Periodic minorants for the fluxonium potential 4φ² − 2 cos φ − cos 2φ

A Josephson junction shunted by an inductor, at zero flux, has H = 4n² + V in units of its charging energy, with V = 4φ² − 2 cos φ − cos 2φ. Here n = −i d/dφ, and φ runs over the whole line. Bound the two lowest levels, E₀ and E₁.

Bounds, including those on π² and E₁ − E₀, are rounded outwards (lower ones down, upper ones up). Gaps come from the printed numbers.

Replacing the cosines by −3 leaves an oscillator of frequency 8, so E₀ ≥ 1.00 and E₁ ≥ 9.00. To do better, take a whole number M, put z = cos(φ/M), and keep the first J of the positive terms in φ² = M²[2(1 − z) + (1/3)(1 − z)² + (4/45)(1 − z)³ + …], for |φ| ≤ πM. Neumann cuts at ±πM only lower the levels, so in each parity the lesser of the inner level and the least V outside is a lower bound. With M = 1, V > 36.2 outside, as π² > 9.8, and J = 1 gives V ≥ −2z² − 10z + 9 inside. The inner problem's lowest even and odd states ψ have the sign of a factor G, so μₜ = ∫zᵗGψ dφ are moments of a positive measure (Handy and Bessis). Write (H − E)Gh(z) = GR, with primes for d/dz. Then ∫GRψ dφ = 0 is their recursion.
For E₀, with G = 1 and μ₀ = 1:
  R = (4z² − 4)h″ + 4zh′ + (−2z² − 10z + 9 − E)h
  −2μₜ₊₂ − 10μₜ₊₁ + [(4t² + 9) − E]μₜ − 4t(t − 1)μₜ₋₂ = 0
  μ₂ = 4.5 − 0.5E − 5μ₁
  μ₃ = −22.5 + 2.5E + 31.5μ₁ − 0.5Eμ₁
  μ₄ = 164.75 − 21E + 0.25E² − 220μ₁ + 5Eμ₁
At E = 1.78,
  h = z⁴ + 3z³ + 9z² + 15.56z + 10.38
  h′ = 4z³ + 9z² + 18z + 15.56
  h″ = 12z² + 18z + 18
  R = −2z⁶ − 16z⁵ + 23.22z⁴ + 8.54z³ − 15.38z² − 1.2168z + 2.9436
R is positive for −1 < z < 1. As h > 0 too, the local energy E + R/h exceeds E, and E₀ > 1.78 (Barta).
For E₁, with G = sin(φ/2) and μ₀ = 1:
  R = (4z² − 4)h″ + (8z + 4)h′ + (−2z² − 10z + 10 − E)h
  −2μₜ₊₂ − 10μₜ₊₁ + [2(2t² + 2t + 5) − E]μₜ + 4tμₜ₋₁ − 4t(t − 1)μₜ₋₂ = 0
  μ₂ = 5 − 0.5E − 5μ₁
  μ₃ = −23 + 2.5E + 34μ₁ − 0.5Eμ₁
  μ₄ = 196 − 23.5E + 0.25E² − 251μ₁ + 5Eμ₁
At E = 10.15,
  h = z⁴ + 5z³ + 16.4z² + 34z + 28.2
  h′ = 4z³ + 15z² + 32.8z + 34
  h″ = 12z² + 30z + 32.8
  R = −2z⁶ − 20z⁵ − 2.95z⁴ + 23.25z³ + 6.74z² − 3.9z + 0.57
R is positive for −1 < z < 1, with minimum 0.21 at z ≈ 0.162. Also h > 0, so E₁ > 10.15.

The table has the best bounds found for other M and J too, each with an exactly checked h. Diagonalization guides the choice of M, E and the highest moment, and the times leave out the lower orders run first. The gap is from E₀'s lower bound to its best upper bound, which is given below, relative to E₁ − E₀ ≈ 9.50.

M | J | highest moment in either parity | E₀ ≥ | E₁ ≥ | gap | seconds
1 | 1 | 8 | 1.81 | 10.2 | 0.021 | 0.1
1 | 2 | 8 | 1.959 | 11.07 | 0.0049 | 0.2
2 | 1 | 16 | 1.959 | 11.24 | 0.0049 | 0.3
2 | 3 | 20 | 2.00493 | 11.5007 | 4.0×10⁻⁵ | 0.5
3 | 4 | 32 | 2.0053022 | 11.504659 | 4.0×10⁻⁷ | 1
4 | 8 | 32 | 2.005305930 | 11.50469617 | 5.7×10⁻⁹ | 2

For M = 2 and J = 3 the potential is (−360z⁴ − 64z³ + 612z² − 2112z + 1789)/45. Moments up to z⁴, z⁸, z¹², z¹⁶ and z²⁰ give E₀ ≥ −3.1, 1.67, 2.0014, 2.00492 and 2.00493.

From above, a Gaussian of variance v, and φ times it, have the energies
  1/v + 4v − 2 exp(−0.5v) − exp(−2v)
  3/v + 12v − 2(1 − v) exp(−0.5v) − (1 − 4v) exp(−2v)

oscillator states of each parity | v | E₀ ≤ | E₁ ≤
1 | 0.5 | 2.075 | 11.590
4 | 0.5 | 2.005363 | 11.50491
12 | 0.3 | 2.005305984 | 11.50469669
45 | 0.2 | 2.005305984 | 11.50469669

So the best bounds put the transition energy E₁ − E₀ in [9.499390186, 9.499390760].